Where Temple's bound loses for ¹Σ⁺, ³Σ⁺ and ³Π in BeH₃⁵⁺ (line, R = 2.5 bohr)

Two electrons move in the continuum around fixed nuclei: Be, H(1), H(2) and H(3) lie on a line in that order, with spacing R, where R = 2.5. In atomic units Ĥ = h₁ + h₂ + 1/r₁₂, with h = −∇²/2 − 4/r_Be − 1/r_H(1) − 1/r_H(2) − 1/r_H(3). Energies omit the nuclear repulsion, 2·1/2.5 + 4/2.5 + 1/5 + 4/5 + 4/7.5 ≈ 3.933. The point group is C∞v, of whose rotations about the z axis only multiples of 45° are used to sort the states. In each of the sectors ¹Σ⁺ (totally symmetric), ³Σ⁺ and ³Π (transforming like x), the levels are E₀ ≤ E₁ ≤ …, with each multiplet counted once. How is a trial function's residual spread over kinetic energy, and what does weighting it gain?

Bounds are rounded outwards (lower ones and ρ down, upper ones up), and gaps and percentages come from the printed numbers. Gaps, w and w·m are rounded up, and shares of ‖r‖² down.

Certified lower bounds on the levels of h include −8.739 (1σ), −3.009 (2σ), −2.718 (1π), −2.602 (3σ), −2.335 (4σ), −1.764 (2π) and −1.432 (3π). Their sums bound the levels of Ĥ, as the repulsion is positive. Bazley's projection, 1/r₁₂ ≥ (Q r₁₂ Q)⁻¹ with Q spanned by the pairs of 44 orbitals, restores part of it:

sector | some low configurations without repulsion | Bazley's E₀ ≥ | Bazley's E₁ ≥
¹Σ⁺ | (1σ)² −17.478, 1σ 2σ −11.748, 1σ 3σ −11.341 | −15.282 | −11.081
³Σ⁺ | 1σ 2σ −11.748, 1σ 3σ −11.341, 1σ 4σ −11.074 | −11.114 | −10.670
³Π | 1σ 1π −11.457, 1σ 2π −10.503, 1σ 3π −10.171 | −10.635 | −10.112

For a normalized ψ of K symmetrized correlated Gaussians, λ = ⟨Ĥ⟩ is an upper bound and r = (Ĥ − λ)ψ is the residual. If λ < ρ ≤ E₁, then (Ĥ − E₀)(Ĥ − ρ) ≥ 0, which gives Temple's E₀ ≥ λ − ‖r‖²/(ρ − λ). Even with half its kinetic energy, h is certified to stay above −19.7. So with T the electrons' kinetic energy and any s > 0, Ĥ + c ≥ (T + s)/2 for c = 39.4 + s/2. Dividing the product by Ĥ + c discounts the residual's short wavelengths, and gives the weighted bound E₀ ≥ λ − μ(ρ + c)/(ρ − λ) for a certified μ ≥ 2⟨r|(T + s)⁻¹|r⟩. Both norms are rounded up far enough to cover the rounding of λ.

Both norms come from m(t) = ⟨r|exp(−tT)|r⟩, in which kinetic energies above about 1/t are damped: ‖r‖² = m(0), and μ must be at least 2∫exp(−st)m(t)dt over t > 0. That integrand is convex, so trapezoids overestimate it, and any μ ≥ Σ w·m will do. The weight w is exp(−st) times the lengths of the intervals beside t, with 2/s for the unbounded one. Each sector's first table has m for several bases, and that sum for the largest, all rounded up. Its second compares some smaller bases' gaps with their error, estimated by the height δ of their λ above the best one.

¹Σ⁺ has ρ = −11.081, s = 10 and c = 44.4:

t | m, K = 8 | m, K = 32 | m, K = 128 | w | w·m
0 | 39.5 | 5.46 | 1.14 | 5.00×10⁻⁸ | 5.70×10⁻⁸
5×10⁻⁸ | not computed | not computed | 0.322 | 2.00×10⁻⁷ | 6.44×10⁻⁸
2×10⁻⁷ | not computed | not computed | 0.0782 | 9.50×10⁻⁷ | 7.43×10⁻⁸
1×10⁻⁶ | not computed | 1.79 | 0.00761 | 4.80×10⁻⁶ | 3.66×10⁻⁸
5×10⁻⁶ | not computed | 0.485 | 0.000840 | 1.90×10⁻⁵ | 1.60×10⁻⁸
2×10⁻⁵ | 21.4 | 0.152 | 0.000238 | 9.50×10⁻⁵ | 2.27×10⁻⁸
0.0001 | 9.25 | 0.0385 | 8.74×10⁻⁵ | 0.000480 | 4.20×10⁻⁸
0.0005 | 2.09 | 0.00899 | 3.35×10⁻⁵ | 0.00190 | 6.37×10⁻⁸
0.002 | 0.608 | 0.00219 | 1.13×10⁻⁵ | 0.00932 | 1.06×10⁻⁷
0.01 | 0.0983 | 0.000441 | 1.74×10⁻⁶ | 0.0435 | 7.57×10⁻⁸
0.05 | 0.0138 | 8.27×10⁻⁵ | 1.31×10⁻⁷ | 0.116 | 1.52×10⁻⁸
0.2 | 0.00228 | 1.58×10⁻⁵ | 1.66×10⁻⁸ | 0.0474 | 7.87×10⁻¹⁰

The sum is at most 5.75×10⁻⁷. With μ = 5.75×10⁻⁷ and λ = −15.12354084 the gap is 5.75×10⁻⁷·33.319/4.04254084 ≤ 0.00000474, against Temple's 1.14/4.04254084 ≤ 0.283. So E₀ ∈ [−15.12354558, −15.12354084].

K | λ | δ | ‖r‖² | μ | Temple gap/δ | weighted gap/δ
1 | −13.722 | 1.40 | 135 | 2.50 | 37 | 23
2 | −14.786 | 0.338 | 119 | 0.709 | 95 | 19
4 | −15.046 | 0.0775 | 74.9 | 0.175 | 244 | 19

³Σ⁺ has ρ = −10.67, s = 10 and c = 44.4:

t | m, K = 16 | m, K = 64 | m, K = 256 | w | w·m
0 | 20.5 | 4.53 | 1.18 | 2.00×10⁻⁷ | 2.36×10⁻⁷
2×10⁻⁷ | not computed | not computed | 0.274 | 1.00×10⁻⁶ | 2.74×10⁻⁷
1×10⁻⁶ | not computed | not computed | 0.0502 | 4.80×10⁻⁶ | 2.41×10⁻⁷
5×10⁻⁶ | not computed | 0.812 | 0.0117 | 1.90×10⁻⁵ | 2.23×10⁻⁷
2×10⁻⁵ | not computed | 0.315 | 0.00401 | 9.50×10⁻⁵ | 3.81×10⁻⁷
0.0001 | 4.20 | 0.112 | 0.00120 | 0.000480 | 5.76×10⁻⁷
0.0005 | 1.59 | 0.0334 | 0.000394 | 0.00190 | 7.49×10⁻⁷
0.002 | 0.698 | 0.0105 | 0.000136 | 0.00932 | 1.27×10⁻⁶
0.01 | 0.142 | 0.00223 | 3.25×10⁻⁵ | 0.0435 | 1.42×10⁻⁶
0.05 | 0.0248 | 0.000369 | 5.94×10⁻⁶ | 0.116 | 6.90×10⁻⁷
0.2 | 0.00415 | 5.59×10⁻⁵ | 8.91×10⁻⁷ | 0.0474 | 4.23×10⁻⁸

The sum is at most 6.11×10⁻⁶. With μ = 6.11×10⁻⁶ and λ = −11.104995 the gap is 6.11×10⁻⁶·33.73/0.434995 ≤ 0.000474, against Temple's 1.18/0.434995 ≤ 2.72. So E₀ ∈ [−11.105469, −11.104995].

K | λ | δ | ‖r‖² | μ | Temple gap/δ | weighted gap/δ
2 | −10.785 | 0.320 | 74.8 | 0.524 | 2033 | 480
4 | −10.989 | 0.116 | 52.9 | 0.146 | 1430 | 133
8 | −11.057 | 0.0480 | 24.7 | 0.0387 | 1330 | 70
16 | −11.091 | 0.0140 | 20.5 | 0.0229 | 3478 | 131

³Π has ρ = −10.112, s = 10 and c = 44.4 (its Gaussians also reach ³Φ, which Bazley's bound puts above −9.759):

t | m, K = 16 | m, K = 64 | m, K = 256 | w | w·m
0 | 14.2 | 2.29 | 1.28 | 1.00×10⁻⁶ | 1.28×10⁻⁶
1×10⁻⁶ | not computed | not computed | 0.105 | 5.00×10⁻⁶ | 5.25×10⁻⁷
5×10⁻⁶ | not computed | 0.129 | 0.0155 | 1.90×10⁻⁵ | 2.95×10⁻⁷
2×10⁻⁵ | 4.96 | 0.0493 | 0.00452 | 9.50×10⁻⁵ | 4.30×10⁻⁷
0.0001 | 1.53 | 0.0175 | 0.00147 | 0.000480 | 7.06×10⁻⁷
0.0005 | 0.429 | 0.00653 | 0.000463 | 0.00190 | 8.80×10⁻⁷
0.002 | 0.136 | 0.00261 | 0.000159 | 0.00932 | 1.49×10⁻⁶
0.01 | 0.0289 | 0.000623 | 4.23×10⁻⁵ | 0.0435 | 1.85×10⁻⁶
0.05 | 0.00504 | 0.000108 | 9.44×10⁻⁶ | 0.116 | 1.10×10⁻⁶
0.2 | 0.000990 | 2.20×10⁻⁵ | 2.02×10⁻⁶ | 0.0474 | 9.58×10⁻⁸

The sum is at most 8.66×10⁻⁶. With μ = 8.66×10⁻⁶ and λ = −10.623241 the gap is 8.66×10⁻⁶·34.288/0.511241 ≤ 0.000581, against Temple's 1.28/0.511241 ≤ 2.51. So E₀ ∈ [−10.623822, −10.623241].

K | λ | δ | ‖r‖² | μ | Temple gap/δ | weighted gap/δ
2 | −10.284 | 0.339 | 72.3 | 0.530 | 1240 | 312
4 | −10.530 | 0.0932 | 52.2 | 0.154 | 1340 | 136
8 | −10.606 | 0.0172 | 30.4 | 0.0292 | 3578 | 118

At most 2.72 m(t) of ‖r‖² can lie at kinetic energies T < 1/t, so the rest lies higher. That share is shown for the largest basis, using a lower bound on its ‖r‖². The table also gives the factors by which the error and the two norms fall as K grows, and the enclosure's width relative to the ionization energy (the ion's ground energy, from a separate trial function, less this level's upper bound: −8.734 + 15.123 = 6.389 for ¹Σ⁺, −8.734 + 11.104 = 2.370 for ³Σ⁺, −8.734 + 10.623 = 1.889 for ³Π).

sector | share of ‖r‖² | K | δ falls by | μ by | ‖r‖² by | width | seconds for the largest basis
¹Σ⁺ | 1 − 2.72·0.0782/1.13 ≥ 81% at T > 5000000 | 1 → 4 | 18 | 14 | 1.8 | 0.000074% | 23
³Σ⁺ | 1 − 2.72·0.0502/1.17 ≥ 88% at T > 1000000 | 4 → 16 | 8.3 | 6.4 | 2.6 | 0.020% | 62
³Π | 1 − 2.72·0.105/1.26 ≥ 77% at T > 1000000 | 2 → 8 | 20 | 18 | 2.4 | 0.031% | 120